Five strictly correlated electrons in a row of two model atoms

On a continuous line, the density ρ is a sum of normalized peaks, with weights 1.5 for exp(−2|x|) and 3.5 for exp(−3|x − 6|). Pairs at distance d repel with w = 1/(d + 1). V is the least mean repulsion of any plan, a joint distribution of the five positions with density ρ.

Bounds on the repulsion are rounded outwards (lower ones down, upper ones up), but the terms of a sum to the nearest. Gaps come from the printed numbers.

Let N(x) be the mean number to the left of x. For falling, convex w, Seidl's plan is optimal (Colombo, De Pascale and Di Marino): draw t uniformly from (0, 1), and put the electrons where N(x) = t, t + 1, t + 2, t + 3 and t + 4. It keeps the count in every interval as steady as whole numbers allow. Here the electrons' territories meet at x = 0.20, 5.58, 5.95 and 6.19.

To bound its energy, cut t into K equal slices. Since w is convex, a pair's mean repulsion in a slice is at least w at its mean distance (Jensen), and at most the chord of w there, drawn across all distances that the positions' ranges allow (w at the least, if they are unbounded). For K = 5, with the chords from unrounded positions:
t | ranges of the positions | mean positions | repulsion ≥ | ≤
0 to 0.2 | −∞ to −0.66, 0.20 to 0.46, 5.58 to 5.69, 5.95 to 5.99, 6.19 to 6.26 | −1.1609, 0.3196, 5.6416, 5.9699, 6.2223 | 0.40314 + 0.12816 + 0.12299 + 0.11929 + 0.15818 + 0.15037 + 0.14487 + 0.75284 + 0.63263 + 0.79847 ≥ 3.410 | 3.578
0.2 to 0.4 | −0.66 to −0.31, 0.46 to 1.01, 5.69 to 5.78, 5.99 to 6.03, 6.26 to 6.36 | −0.4677, 0.6835, 5.7382, 6.0098, 6.3066 | 0.4649 + 0.1388 + 0.1337 + 0.1286 + 0.1652 + 0.1581 + 0.1510 + 0.7864 + 0.6376 + 0.7711 ≥ 3.535 | 3.563
0.4 to 0.6 | −0.31 to −0.11, 1.01 to 5.05, 5.78 to 5.85, 6.03 to 6.07, 6.36 to 6.49 | −0.206, 3.110, 5.813, 6.052, 6.420 | 0.2317 + 0.1425 + 0.1378 + 0.1311 + 0.2701 + 0.2537 + 0.2320 + 0.8071 + 0.6223 + 0.7310 ≥ 3.559 | 3.912
0.6 to 0.8 | −0.11 to 0.03, 5.05 to 5.41, 5.85 to 5.90, 6.07 to 6.13, 6.49 to 6.72 | −0.036, 5.262, 5.874, 6.099, 6.594 | 0.1588 + 0.1447 + 0.1402 + 0.1311 + 0.6203 + 0.5444 + 0.4288 + 0.8163 + 0.5814 + 0.6689 ≥ 4.234 | 4.270
0.8 to 1 | 0.03 to 0.20, 5.41 to 5.58, 5.90 to 5.95, 6.13 to 6.19, 6.72 to ∞ | 0.114, 5.505, 5.925, 6.155, 7.056 | 0.1565 + 0.1468 + 0.1420 + 0.1259 + 0.7042 + 0.6061 + 0.3920 + 0.8130 + 0.4693 + 0.5260 ≥ 4.081 | 4.392

Averaging over the slices, with the last upper bound standing for V in gap/V:
K | V ≥ | V ≤ | gap/V | time
1 | 3.41 | 5.75 | 61% | 0.01 s
2 | 3.77 | 4.33 | 15% | 0.01 s
5 | 3.7638 | 3.9430 | 4.7% | 0.02 s
20 | 3.8093 | 3.8301 | 0.55% | 0.07 s
100 | 3.81174 | 3.81411 | 0.062% | 0.4 s
500 | 3.812024 | 3.812316 | 0.0077% | 2 s

The dual certificate is the Kantorovich potential u, whose slope at x is the leftward force from the other electrons when one is at x. With u(−∞) = 0, uncertified and from unrounded positions:
x | ρ | N(x) | the others | u′ | u
−2 | 0.027 | 0.014 | 0.2, 5.6, 6.0, 6.2 | 0.13 | 0.65
−1 | 0.20 | 0.102 | 0.3, 5.6, 6.0, 6.2 | 0.23 | 0.83
0 | 1.5 | 0.750 | 5.4, 5.9, 6.1, 6.6 | 0.08 | 1.05
1 | 0.20 | 1.398 | −0.3, 5.8, 6.0, 6.4 | −0.10 | 0.96
2 | 0.028 | 1.486 | −0.2, 5.8, 6.0, 6.4 | 0.02 | 0.92
3 | 0.0044 | 1.498 | −0.2, 5.8, 6.1, 6.4 | 0.12 | 0.99
4 | 0.014 | 1.504 | −0.2, 5.8, 6.1, 6.4 | 0.28 | 1.19
5 | 0.26 | 1.587 | −0.1, 5.8, 6.1, 6.5 | 0.66 | 1.63
6 | 5.2 | 3.250 | −0.5, 0.5, 5.7, 6.3 | −0.04 | 2.43
7 | 0.26 | 4.913 | 0.1, 5.5, 5.9, 6.2 | −0.71 | 1.58

Moving the peaks, with their shapes fixed (K = 200):
centres | V ≥ | V ≤
0, 3 | 4.38977 | 4.39072
0, 4.5 | 4.01702 | 4.01792
0, 9 | 3.5916 | 3.5927
0, 12 | 3.4746 | 3.4758